Is there a gap in a qubit chain with the moves 0001 ↔ 0010 and 0100 ↔ 1000?

Each site of an infinite chain has the states |0⟩, |1⟩, and H = Σhᵢ, where hᵢ acts on 4 consecutive sites as P₁ + P₂ + P₃, with orthogonal projectors on
P₁: 3|0001⟩ + |0010⟩
P₂: |0100⟩ − 2|1000⟩
P₃: |0101⟩
Bound Δ, the infimum of the positive spectrum over all finite defects and domain walls between zero-energy states.

All bounds are rounded outwards (lower ones down, upper ones up). The percentage width comes from the printed bounds, as does the percentage after “at least”, which is rounded down.

The moves conserve the count N(1). Up to period 3, the repeating patterns on which no term acts are 0, 1 and 011.

Upper bounds. H maps a finite defect in such patterns only to other shapes and positions of it, and any positive level among these is at least Δ (z is the Bloch phase per step, tried at ±1). A search of hundreds of defects for low levels gave these examples:
- …000 1 000… only hops, in steps of 1. On it 10H = 20 − z − z⁻¹. At z = 1 this is 9/5.
- …111 000110 111…, …111 001010 111… and …111 0100110 111… form a closed class, which stays in place. On it 10H = [[17,3,−4], [3,21,0], [−4,0,2]]. Here the lowest level is at most 0.09729, a root of 25x³ − 100x² + 102x − 9.
- …111 000 111…, …111 0100 111… and …111 0010 111… form a closed class, which stays in place. On it 10H = [[17,−4,3], [−4,2,0], [3,0,11]]. Here the lowest level is (10 − √82)/10 ≤ 0.0944615.

On 5 sites, h₁+h₂ splits the strings on which it acts into connected classes:
00001 00010 00100 01000 10000: [[9,3,0,0,0], [3,10,3,0,0], [0,3,3,−4,0], [0,0,−4,10,−4], [0,0,0,−4,8]]/10, characteristic polynomial x(2500x⁴ − 10000x³ + 14325x² − 8650x + 1861), eigenvalues 0, 0.556, 0.730, 1.27, 1.44
00011 00101: [[9,3], [3,11]]/10, characteristic polynomial 10x² − 20x + 9, eigenvalues (10 − √10)/10, (10 + √10)/10
01001 10001 10010: [[2,−4,0], [−4,17,3], [0,3,1]]/10, characteristic polynomial x(25x² − 50x + 7), eigenvalues 0, (5 − 3√2)/5, (5 + 3√2)/5
01010 (and 2 more with this spectrum): 1
10100 11000: [[1,−2], [−2,4]]/5, eigenvalues 0, 1

On 7 sites, h₁+h₂+h₃+h₄ has these lowest classes:
0000001 0000010 0000100 0001000 0010000 0100000 1000000: [[9,3,0,0,0,0,0], [3,10,3,0,0,0,0], [0,3,12,−1,0,0,0], [0,0,−1,20,−1,0,0], [0,0,0,−1,11,−4,0], [0,0,0,0,−4,10,−4], [0,0,0,0,0,−4,8]]/10, eigenvalues 0.387, 0.576, 0.948, 1.04, …
the 18 strings connected to 0000011: eigenvalues 0.141, 0.287, 0.387, 0.704, …
the 15 strings connected to 0000111: eigenvalues 0.00381, 0.108, 0.146, 0.235, …
0001100 0010100 0011000: [[9,3,0], [3,13,−4], [0,−4,8]]/10, characteristic polynomial 25x³ − 75x² + 67x − 18, eigenvalues 0.512, 0.868, 1.62
0100110 1000110 1001010 (and 2 more with this spectrum): [[2,−4,0], [−4,17,3], [0,3,11]]/10, characteristic polynomial (x − 1)(50x² − 100x + 9), eigenvalues (10 − √82)/10, 1, (10 + √82)/10
0101001 0110001 0110010: [[12,−4,0], [−4,17,3], [0,3,1]]/10, characteristic polynomial (x − 1)(25x² − 50x + 2), eigenvalues (5 − √23)/5, 1, (5 + √23)/5
1101001 1110001 1110010: [[2,−4,0], [−4,17,3], [0,3,1]]/10, characteristic polynomial x(25x² − 50x + 7), eigenvalues 0, (5 − 3√2)/5, (5 + 3√2)/5

Lower bounds. Let εₘ be the least nonzero level of m consecutive terms with open ends. Terms more than 3 apart commute, so their products are ≥ 0, and ‖h‖ ≤ 1. Squaring the block and adding its translates, as Knabe did, then gives Δ ≥ (mεₘ − 3²)/(m − 3), which no length below makes positive. More flexibly, a semidefinite program makes Σᵢⱼhᵢhⱼ/(m − |i − j|) − γΣhᵢ/m + Y⊗1 − 1⊗Y ≥ 0 on the block, where Y acts on the excited states of m − 1 terms, within each class of strings that they connect. Over all translates Y cancels and only distant products are missing, so H² ≥ γH and Δ ≥ γ.
m | largest matrix | εₘ ≥ | in the class of | unknowns in Y | γ | seconds
4 | 18 | 0.00380 | 0000111 | 101 | fails (≈ −0.11) | 0.04
5 | 40 | 0.00380 | 00001111 | 379 | 0.09374 | 0.3
6 | 80 | 0.00380 | 000011111 | 1601 | 0.0944614 | 1
7 | 177 | 0.00380 | 0000111111 | – | not run | 0.07
8 | 333 | 0.00380 | 00000111111 | – | not run | 0.2

What mattered at m = 6. Each version of that inequality is limited by a worst block state (uncertified), whose products at distance 0, 1, … add up to about the best γ, in units of its energy. With Y = 0 it has ≈0, 1, 50, 16, 8, 25% of its energy on successive terms, whereas Y forces equal shares.
version | % of its energy in the leading parts of h | products by distance | γ
Y = 0 | P₂: 48, P₃: 27, P₁: 25 | 1.000, −0.455, −0.109, −0.714, 0.0001, ≈0 | none
no products beyond distance 3 | P₁: 39, P₂: 35, P₃: 26 | 1.0000, −0.4554, −0.1431, −0.3273 | 0.0742
full | P₁: 50, P₂: 44, P₃: 6 | 1.0000, −0.9055, ≈0, ≈0, ≈0, ≈0 | 0.0944614

So 0.0944614 ≤ Δ ≤ 0.0944615, a width of under 0.001% of the upper bound. The level ε₈ ≤ 0.00381, with ≈0, ≈0, ≈0, ≈0, 7, 45, 22, 26% of its energy on successive terms (averaged over its degenerate states), lies at least 95% below Δ: the ends put it inside the bulk gap.